Extended Bose–Hubbard model on the kagome bilayer at fixed chemical potential: moment bootstrap

Each site of the infinite kagome bilayer (one layer directly above the other) holds any number of bosons, n = b†b. A site has 4 in-plane bonds and 1 interlayer bond.
H = −Σ_in-plane (b_i†b_j + h.c.) − Σ_interlayer (b_i†b_j + h.c.) + (2/3) Σ_in-plane n_i n_j + (2/3) Σ_interlayer n_i n_j + 4 Σ n_i(n_i − 1) − 6 Σ n_i.
Bound e, the lowest energy per site over all particle numbers.

Bounds and proved ranges are rounded outwards (lower ends down, upper ends up). Gaps come from the rounded bounds.

For a first lower bound, dropping (b_i − b_j)†(b_i − b_j) ≥ 0 and n_i n_j ≥ 0 from every bond leaves 4n(n − 1) − 11n on each site. For n = 0, 1, 2, … this convex function starts 0, −11, −14, −9, 4, so e ≥ −14.

Trial states give the upper bounds −6.826 from a mean-field product with ⟨n⟩ = 1.17 and |⟨b⟩| = 0.99; −6.903 from a product of clusters of 3 sites.

The bootstrap works with the moments of a large periodic lattice's ground state, which stays a ground state when averaged over the space group, complex conjugation and the global phase. Let 1 be a neighbour of site 0 across an in-plane bond and 2 be a neighbour across an interlayer bond, and average over the choices. Then
e = −6⟨n⟩ + 4⟨b†²b²⟩ − 4⟨b₀†b₁⟩ − ⟨b₀†b₂⟩ + (4/3)⟨n₀n₁⟩ + (1/3)⟨n₀n₂⟩.
Minimizing this under constraints that the ground state obeys gives a lower bound. For any operators O, the matrix ⟨O†O′⟩ is positive (positivity), and ⟨[H, O]⟩ = 0 (stationarity). As no O can lower the energy, the matrix G(O, O′) = ½⟨O†[H, O′] + O′†[H, O]⟩ is positive too (stability). For example,
G(b, b) = 6⟨n⟩ − 8⟨b†²b²⟩ + 4⟨b₀†b₁⟩ + ⟨b₀†b₂⟩ − (8/3)⟨n₀n₁⟩ − (2/3)⟨n₀n₂⟩
G(b†, b†) = −6 + (40/3)⟨n⟩ + 8⟨b†²b²⟩ − 4⟨b₀†b₁⟩ − ⟨b₀†b₂⟩ + (8/3)⟨n₀n₁⟩ + (2/3)⟨n₀n₂⟩
G(n, n) = 4⟨b₀†b₁⟩ + ⟨b₀†b₂⟩
G(b², b²) = 4⟨b†²b²⟩ − 16⟨b†³b³⟩ + 8⟨b₀†²b₀b₁⟩ + 2⟨b₀†²b₀b₂⟩ − (16/3)⟨b₀†²b₁†b₀²b₁⟩ − (4/3)⟨b₀†²b₂†b₀²b₂⟩
G(b†b², b†b²) = −2⟨b†²b²⟩ − 18⟨b†³b³⟩ − 8⟨b†⁴b⁴⟩ + 8⟨b₀†²b₀b₁⟩ + 2⟨b₀†²b₀b₂⟩ − (8/3)⟨b₀†²b₁†b₀²b₁⟩ − (2/3)⟨b₀†²b₂†b₀²b₂⟩ + 4⟨b₀†³b₀²b₁⟩ + ⟨b₀†³b₀²b₂⟩ − (8/3)⟨b₀†³b₁†b₀³b₁⟩ − (2/3)⟨b₀†³b₂†b₀³b₂⟩
G(b†², b†²) = −8 + (280/3)⟨n⟩ + 92⟨b†²b²⟩ + 16⟨b†³b³⟩ − 16⟨b₀†b₁⟩ − 4⟨b₀†b₂⟩ + (64/3)⟨n₀n₁⟩ + (16/3)⟨n₀n₂⟩ − 8⟨b₀†²b₀b₁⟩ − 2⟨b₀†²b₀b₂⟩ + (16/3)⟨b₀†²b₁†b₀²b₁⟩ + (4/3)⟨b₀†²b₂†b₀²b₂⟩
G(b, b†b²) = −2⟨b†²b²⟩ − 8⟨b†³b³⟩ + 4⟨b₀†²b₀b₁⟩ + ⟨b₀†²b₀b₂⟩ − (8/3)⟨b₀†²b₁†b₀²b₁⟩ − (2/3)⟨b₀†²b₂†b₀²b₂⟩

The first rung is positivity for the operators 1, b₀², b₀³, and b, b† and n on site 0 and its 5 neighbours. Later rungs add stationarity and stability, which grow with the moments in use, and these groups of operators with their adjoints (not counting any that the first rung has):
hops (10 operators): b_i†b_j, n_j on bonds at site 0
far (24 operators): b within two steps
cubics (52 operators): b_i, n_i b_i, n_i b_j, b_i†b_j² on the hops' bonds
pairs (21 operators): b_i², b_i b_j there
quartics (31 operators): b_i†²b_i², b_i†²b_i b_j, n_i n_j there
integers: ⟨O†(n₀ − m)(n₀ − m − 1)O′⟩ is positive, for m = 0…3 and O of degree 2 or less
Each dual certificate is checked in interval arithmetic. Its residual is controlled by a priori bounds ⟨b†ᵏbᵏ⟩ ≤ 2.4, 3.3, 3.5, 3.8, … for k = 1, 2, …, which follow from G(bᵏ, bᵏ) ≥ 0.

Each row keeps the earlier constraints. Where there was a choice, the first column shows the gap that each candidate would leave, and the best was taken. Gaps to −6.903 are relative to the size of the best trial state's hopping energy, which is 4.99.
gap if added | added | moments | largest matrix | e ≥ | gap | seconds (other candidates excluded)
– | first rung | 13 | 7 | −9.927 | 61% | 0.03
– | stationarity and stability | 42 | 7 | −9.927 | 61% | 0.02
hops 15%, far 61%, cubics 21%, pairs 61%, quartics 50%, integers 50% | hops | 172 | 17 | −7.664 | 15% | 0.06
far 15%, cubics 11%, pairs 12%, quartics 9.8%, integers 15% | quartics | 391 | 48 | −7.393 | 9.8% | 0.2
far 9.8%, cubics 9.0%, pairs 9.8%, integers 9.6% | cubics | 1186 | 48 | −7.353 | 9.0% | 2
far 7.1%, pairs 9.0%, integers 9.0% | far | 1845 | 48 | −7.256 | 7.1% | 8
pairs 7.1%, integers 7.0% | integers | 1845 | 48 | −7.254 | 7.0% | 9
– | pairs | 1847 | 48 | −7.251 | 7.0% | 10
The last rung has 93 stationarity equations. Its gap is 12% without stability, 9.7% without hops, 9.5% without cubics, 9.0% without far, 8.2% without quartics, 7.1% without integers and still 7.0% without pairs or without stationarity.

Some optimal moments of the first and last rungs follow. They are uncertified, and quantities at an optimum use their unrounded values. Extremizing a moment on the last rung, with the energy held below the best trial state's, proves a range for it. A dash marks a first-rung moment that isn't in e, or a range that wasn't calculated.
moment | first rung | last rung | proved range
⟨n⟩ | 1.32 | 1.19 | 1.07 to 1.29
⟨b†²b²⟩ | 0.43 | 0.72 | 0.48 to 0.89
⟨b₀†b₁⟩ | 1.32 | 1.04 | 0.82 to 1.11
⟨b₀†b₂⟩ | 1.324 | 1.037 | –
⟨n₀n₁⟩ | 1.752 | 1.324 | –
⟨b†³b³⟩ | – | 0.199 | –
At the last optimum, G(b, b†b²)² ≤ G(b, b) G(b†b², b†b²) reads 1.00² ≤ 2.18 × 2.29. The density is strictly between 1 and 2, which excludes a Mott insulator of integer filling. In all, −7.251 ≤ e ≤ −6.903. Fitted to the last rung's moments, the operator A ≈ b₀ + 0.61n₀b₀ − 0.32 Σ_in-plane b_j − 0.46 Σ_interlayer b_j + 0.05n₀ Σ_in-plane b_j + 0.03n₀ Σ_interlayer b_j + 0.034 Σ_in-plane n_j b_j − 0.17 Σ_interlayer n_j b_j has ⟨A†A⟩ = 0.0012 before rounding, against 1.2 for its first term alone, so its square is a nearly tight constraint.

With stationarity, stability, hops, quartics and cubics added, at other chemical potentials:
coefficient of Σ n | e ≥ | trial state's e | ⟨n⟩
−2 | −3.32 | −2.95 | 0.65 to 0.94
−4 | −5.16 | −4.74 | 0.84 to 1.12
−8 | −9.92 | −9.43 | 1.21 to 1.49
−10 | −12.86 | −12.33 | 1.39 to 1.67